Frustrating spins 1 on an octahedron

All 6 sites have spin s = 1. H = Σ J Sᵢ·Sⱼ over 12 bonds:
J = 4 on 1–2, 1–3, 1–4, 1–5, 3–6, 5–6
J = 1 on 2–6, 4–6
J = x on 2–3, 2–5, 3–4, 4–5
As x rises from 0, bound the first point x* at which the ground state's total spin changes.

Bounds are rounded outwards (lower ones down, upper ones up), and the intercepts and slopes of the states' lines are rounded up. Percentages come from the printed bounds.

Write H = A + xB. For x ≤ 0, Lieb–Mattis applies to the sublattices {1,6} and {2,3,4,5}, of spins 2×1 = 2 and 4×1 = 4, so S = 2. Let E be the lowest energy with S = 2, and F that of the other 6 sectors. Certified diagonalization (<0.1 s) gives, at x = 0:
S | multiplets | energy ≥ | slope ⟨B⟩ ≤
0 | 15 | −24.001 | 0.001
1 | 36 | −28.418 | 1.899
2 | 40 | −33.107 | 3.821
3 | 29 | −24.613 | 3.789
4 | 15 | −12.370 | 3.907
5 | 5 | 4.683 | 3.955
The one sector left out has energy ≥ 25.999.

Split B into solvable pieces, with S(…) summing spins:
  S(2,4)·S(3,5) ≥ −2×(2 + 1) = −6
So B ≥ −6. By Weyl, F ≥ −28.418 − 6x while E's state at x = 0 gives E ≤ −33.106 + 3.821x, so x* ≥ 4.688/9.821 ≥ 0.477.

E and F are concave, so they lie above their chords and below their states' lines ⟨A⟩ + x⟨B⟩. The spin holds while one of E's lines is under F's chords, and has changed once one of F's lines is under E's chords. A coarse scan first finds the spin changed at x = 1.5, so start there.
x = 1.5: E ≥ −27.613 with line −32.653 + 3.361x, and F ≥ −27.905 (S = 1) with line −26.659 − 0.829x.
  −32.653 + 3.361x minus F's chord is −4.235 at 0 and 0.2935 at 1.5, so x* ≥ 1.5×4.235/4.5285 ≥ 1.402.
  −26.659 − 0.829x minus E's chord is 6.448 at 0 and −0.2895 at 1.5, so x* ≤ 1.5×6.448/6.7375 ≤ 1.436.
x = 1.42: E ≥ −27.884 with line −32.736 + 3.419x, and F ≥ −27.841 (S = 1) with line −26.739 − 0.775x.
  [0, 1.42] is safe: at worst, at 1.42, −27.881 < −27.841.
  −32.736 + 3.419x minus F's chord is −0.04002 at 1.42 and 0.2975 at 1.5, so x* ≥ 1.42 + 0.08×0.04002/0.33752 ≥ 1.4294.
  −26.739 − 0.775x minus E's chord is 0.0445 at 1.42 and −0.2885 at 1.5, so x* ≤ 1.42 + 0.08×0.0445/0.333 ≤ 1.4307.

So 1.4294 ≤ x* ≤ 1.4307. The width is 0.091% of the lower end, and Weyl's bound reached 33% of that end. To first order in x, S = 0 would cross at (−24.001 + 33.107)/(3.821 − 0.001) ≈ 2.38. Classical spins start to cant near 1.40. Further diagonalization finds a ground state with S = 1 at x = 1.44, 1.5 and 2; S = 0 at x = 3; S = 1 at x = 5 and 10.